Freezing one spin at a time: a lower bound for a 12-site piece of the triangular lattice in the Hubbard model

The sites, with one orbital each, lie on a triangular grid:

 1   2
   3   4   5
         6   7   8
               9  10  11
                    12

The 18 nearest-neighbour bonds are 1–2–…–12, 1–3, 2–4, 4–6, 5–7, 7–9, 8–10 and 10–12. The Hamiltonian is H = −t Σ hᵢⱼ + U Σ nᵢ↑nᵢ↓, where hᵢⱼ = Σσ (c†ᵢσ cⱼσ + h.c.) hops along a bond. Here t = −1 and U = 3, so energies are in units of |t|.

We bound E₀, the lowest energy of this finite lattice model with 10 electrons, from below using only 12×12 matrices.

Bounds are rounded outwards (lower ones down, upper ones up), unless marked “about”. Gaps and percentages come from the printed numbers.

The one-electron levels are −2.204, −1.724, −1 (five times), −0.201, 1.201, 2, 2.724 and 3.204, so 10 free electrons leave an open shell, with six in the five orbitals at −1. Minimizing the one-body part and the interaction separately gives about −13.86. From above, the best determinant found, which breaks spin symmetry with |n↑ − n↓| up to 0.69, gives −9.686 and a Lanczos vector of spin 0 over 627,264 determinants gives E₀ ≤ −10.316, a correlation energy of 0.630.

Every multiplet has a state with five electrons of each spin. Write H = H↑ + H↓, where H↑ has the up spins' one-body terms and half of the interaction. The down electrons don't move in H↑ (a Falicov–Kimball model), so its minimum is found by freezing them on five sites, raising those by 1.5, and filling the lowest five levels. H↓ has the same minimum. There are 792 patterns, in 232 symmetry classes, and all were bounded in interval arithmetic in 0.01 s. These are the lowest eight and the highest two. A bond is cut if just one of its ends holds a frozen electron.

frozen on | equivalent patterns | bonds cut | moving electrons there | energy ≥
{1, 8, 9, 11, 12} | 1 | 8 | 0.40 | −6.0504
{1, 5, 6, 11, 12} | 1 | 8 | 0.38 | −6.0487
{1, 2, 3, 11, 12} | 1 | 4 | 0.35 | −6.0156
{1, 5, 6, 8, 9} | 1 | 10 | 0.44 | −5.9702
{4, 8, 9, 11, 12} | 1 | 10 | 0.47 | −5.9554
{1, 2, 3, 8, 9} | 1 | 6 | 0.40 | −5.9382
{4, 5, 6, 11, 12} | 1 | 6 | 0.45 | −5.9297
{1, 2, 3, 5, 6} | 1 | 6 | 0.41 | −5.9289
{2, 5, 8, 10, 11} | 16 | 11 | 0.92 | −4.8985
{2, 5, 7, 8, 10} | 8 | 11 | 0.98 | −4.8780

With {1, 8, 9, 11, 12} frozen, the filled levels are −2.035, −1.334, −1 (twice) and −0.681, and the next is 0.494. Before rounding, the filled levels add up to the table's first energy, so E₀ ≥ 2×(−6.0504) = −12.1008. That closes 50% of the distance from −13.86 to the upper bound and leaves 283% of the correlation energy.

Nothing yet makes the frozen and the moving electrons share one density, as the two spins do at Sᶻ = 0 in any multiplet. Adding Σ wᵢ(nᵢ↑ − nᵢ↓) to H↑ and subtracting it from H↓ leaves H unchanged, and keeps the halves mirror images. A moving electron now pays wᵢ and a frozen one −wᵢ. The table gives mean densities per spin and site for the pattern above, each rounded on its own, and tuned values of w, with w₁ = 0.

equivalent sites | frozen | moving | trial state | w
1 | 1 | 0.11 | 0.43 | 0
2, 3 | 0 | 0.68 | 0.42 | 0.12
4 | 0 | 0.52 | 0.40 | 0.1
5, 6 | 0 | 0.66 | 0.41 | 0.1
7 | 0 | 0.64 | 0.46 | 0.14
8, 9 | 1 | 0.09 | 0.40 | 0.1
10 | 0 | 0.76 | 0.47 | 0.23
11, 12 | 1 | 0.06 | 0.38 | 0.07

lowest patterns now | bonds cut | filled levels' sum ≥ | Σw over the pattern | energy ≥
{2, 3, 10, 11, 12} | 6 | −5.2039 | 0.61 | −5.8139
{1, 7, 10, 11, 12} | 8 | −5.3024 | 0.51 | −5.8124
{2, 3, 7, 11, 12} | 10 | −5.2891 | 0.52 | −5.8091
{1, 2, 3, 7, 10} | 10 | −5.1972 | 0.61 | −5.8072
{1, 2, 3, 8, 9} | 6 | −5.3664 | 0.44 | −5.8064
{7, 8, 9, 11, 12} | 6 | −5.3262 | 0.48 | −5.8062

So E₀ ≥ 2×(−5.8139) = −11.6278, and the gap shrinks by 27%, to 208% of the correlation energy. For other U and electron numbers N the same steps give:

U | N | a lowest pattern at w = 0 | bonds cut | E₀ ≥ | with tuned w | E₀ ≤ (determinant)
−4 | 10 | {2, 3, 5, 6, 10} | 12 | −28.339 | −27.890 | −26.075
0.5 | 10 | {1, 8, 9, 11, 12} | 8 | −13.465 | −13.389 | −13.049
2 | 10 | {1, 8, 9, 11, 12} | 8 | −12.550 | −12.215 | −10.843
4 | 10 | {1, 5, 6, 11, 12} | 8 | −11.759 | −11.162 | −8.765
8 | 10 | {1, 2, 3, 11, 12} | 4 | −11.104 | −10.245 | −6.725
16 | 10 | {1, 2, 3, 11, 12} | 4 | −10.642 | −9.717 | −6.015
3 | 4 | {11, 12} | 2 | −7.685 | −7.094 | −6.537
3 | 6 | {5, 11, 12} | 5 | −9.530 | −9.021 | −8.334
3 | 8 | {1, 2, 11, 12} | 5 | −11.301 | −10.833 | −9.863
3 | 12 | {1, 4, 7, 8, 11, 12} | 13 | −10.580 | −10.095 | −7.860
3 | 14 | {1, 4, 5, 7, 8, 10, 11} | 12 | −7.817 | −7.216 | −5.540
3 | 16 | {2, 3, 5, 6, 7, 8, 10, 11} | 11 | −3.394 | −3.279 | −2.236